⁵²Fe in the f7/2–p3/2 shell model with pairing and quadrupole forces, spin 2

⁵²Fe is modelled as six protons and six neutrons outside an inert ⁴⁰Ca core, in the finite basis of the orbits 0f7/2 and 1p3/2 at ε = 0 and 2.1 MeV. They interact only through isovector pairing of time-reversed states, with G = 0.4 MeV (so that a J = 0 pair in one orbit gains (j + ½)G), and the force −0.06 MeV·(r₁r₂/b²)² P₂(cos θ₁₂) between distinct nucleons, for oscillator orbitals of length b. Bound E, the lowest of the 5,241 levels with spin I = 2.

Bounds are rounded outwards (lower ones down, upper ones up). Gaps come from the printed numbers.

Diagonal elements of the interaction V, in MeV:
f7/2–f7/2, J = 0…7: −1.89, −0.23, −0.14, −0.01, 0.10, 0.15, 0.10, −0.14
f7/2–p3/2, J = 2…5: −0.17, 0.03, 0.24, −0.30 (T = 0) and −0.18, 0.09, 0.06, 0.14 (T = 1)
p3/2–p3/2, J = 0…3: −1.04, −0.05, 0.15, −0.05
Between J = 0 pairs in f7/2, p3/2, V ≈ [−1.89, −1.44; −1.44, −1.04].

Average over all determinants of protons (f7/2)⁶, neutrons (f7/2)⁶. Pair counts times means of the unrounded V, isospin 0 then 1, are 20.25·(−0.0321) + 45.75·(−0.0158) for f7/2–f7/2. With Σε = 0, this centroid, taken without regard to spin, is −1.37.

H is the sum over 66 pairs of V + (ε₁ + ε₂)/11, whose lowest eigenvalues, with their (J, T), are at least −2.838 (0, 1), −0.341 (1, 0), −0.274 (2, 1) and −0.258 (5, 0). So E ≥ 66·(−2.838) ≥ −187.31. By Yang's bound one pair state holds at most 12·14/(2·24) = 7/2 pairs, so filling the multiplets gives E ≥ (21/2)·(−2.838) + (21/2)·(−0.341) + 45·(−0.274) ≥ −45.71.

Minimizing ⟨H⟩ over two-body density matrices that obey necessary conditions gives a lower bound. Coupled to good angular momentum, the matrix has 30 entries, with ⟨I²⟩ = 6 (which fixes the spin only on average). D, Q and G require ⟨O†O⟩ ≥ 0 for O = aa, a†a† and a†a, and T1 and T2 require ⟨O†O + OO†⟩ ≥ 0 for a†a†a† and a†a†a, in blocks labelled by the rank and isospin of O. Where a row's optimum clearly violates a block not yet imposed, one is named.
conditions | blocks, largest size | E ≥ | gap | violated eigenvalue | time
D | 12, 3 | −111.79 | 2117% | G(1, 0): −4.6 | 20 ms
DQ | 24, 3 | −111.63 | 2114% | G(1, 0): −5.0 | 20 ms
DG | 28, 4 | −12.33 | 120% | Q(4, 1): −0.045 | 40 ms
DQG | 40, 4 | −12.14 | 116% | T2(5/2, 1/2): −0.25 | 50 ms
+T1 | 58, 12 | −10.72 | 88% | T2(9/2, 1/2): −0.11 | 90 ms
+T2 | 79, 34 | −8.80 | 49% | – | 0.3 s
From above, diagonalization (61,149 states, 6 s) gives −6.35. So −8.80 ≤ E ≤ −6.35 MeV, with the lower bound from the +T2 row, whose own certificate isn't printed. Gaps to that upper bound are shares of 4.98 MeV, the trial state's gain below the centroid.

In the trial state, the DQG certificate's squares make up its gap of 5.79 MeV (G 93%, Q 7%). Of its 16 G blocks, these matter most. Listed, from unrounded values, are the lowest eigenvalue at the DQ optimum, the MeV lost if the block is dropped, its squares' value in the trial state, and the main transitions in its leading square.
block | eigenvalue | loss | value | transitions
(0, 1) | −1.88 | 4.7 | 0.01 | 57% f7/2→f7/2, 43% p3/2→p3/2
(3, 0) | −5.00 | 2.5 | 0.90 | 42% p3/2→f7/2, 28% f7/2→f7/2, 21% p3/2→p3/2
(5, 0) | −3.09 | 1.9 | 1.36 | 45% p3/2→f7/2, 35% f7/2→f7/2, 20% f7/2→p3/2
(4, 0) | −3.09 | 1.2 | 0.36 | 84% p3/2→f7/2, 13% f7/2→f7/2
(2, 0) | −3.09 | 0.72 | 0.32 | 70% p3/2→f7/2, 26% f7/2→p3/2
(1, 1) | −2.74 | 0.42 | 0.38 | 85% f7/2→f7/2, 15% p3/2→p3/2
(1, 0) | −5.00 | 0.41 | 0.09 | 75% p3/2→p3/2, 25% f7/2→f7/2
(2, 1) | −0.70 | 0.38 | 0.43 | 62% p3/2→f7/2, 26% f7/2→f7/2, 12% p3/2→p3/2

The orbits' occupations (uncertified), and the number of pairs in the fullest J = 0 isotriplet:
optimum | f7/2 | p3/2 | pairs
DQ | 8.00 | 4.00 | 40.71
DQG | 9.47 | 2.53 | 4.25
+T1 | 10.34 | 1.66 | 4.17
+T2 | 10.86 | 1.14 | 3.69
diagonalization | 11.03 | 0.97 | 2.88

With ⟨H⟩ ≤ −6.35 added, the last rung proves that the lowest state has, on average, 8.78 to 11.98 nucleons in f7/2 and 0.02 to 3.22 in p3/2.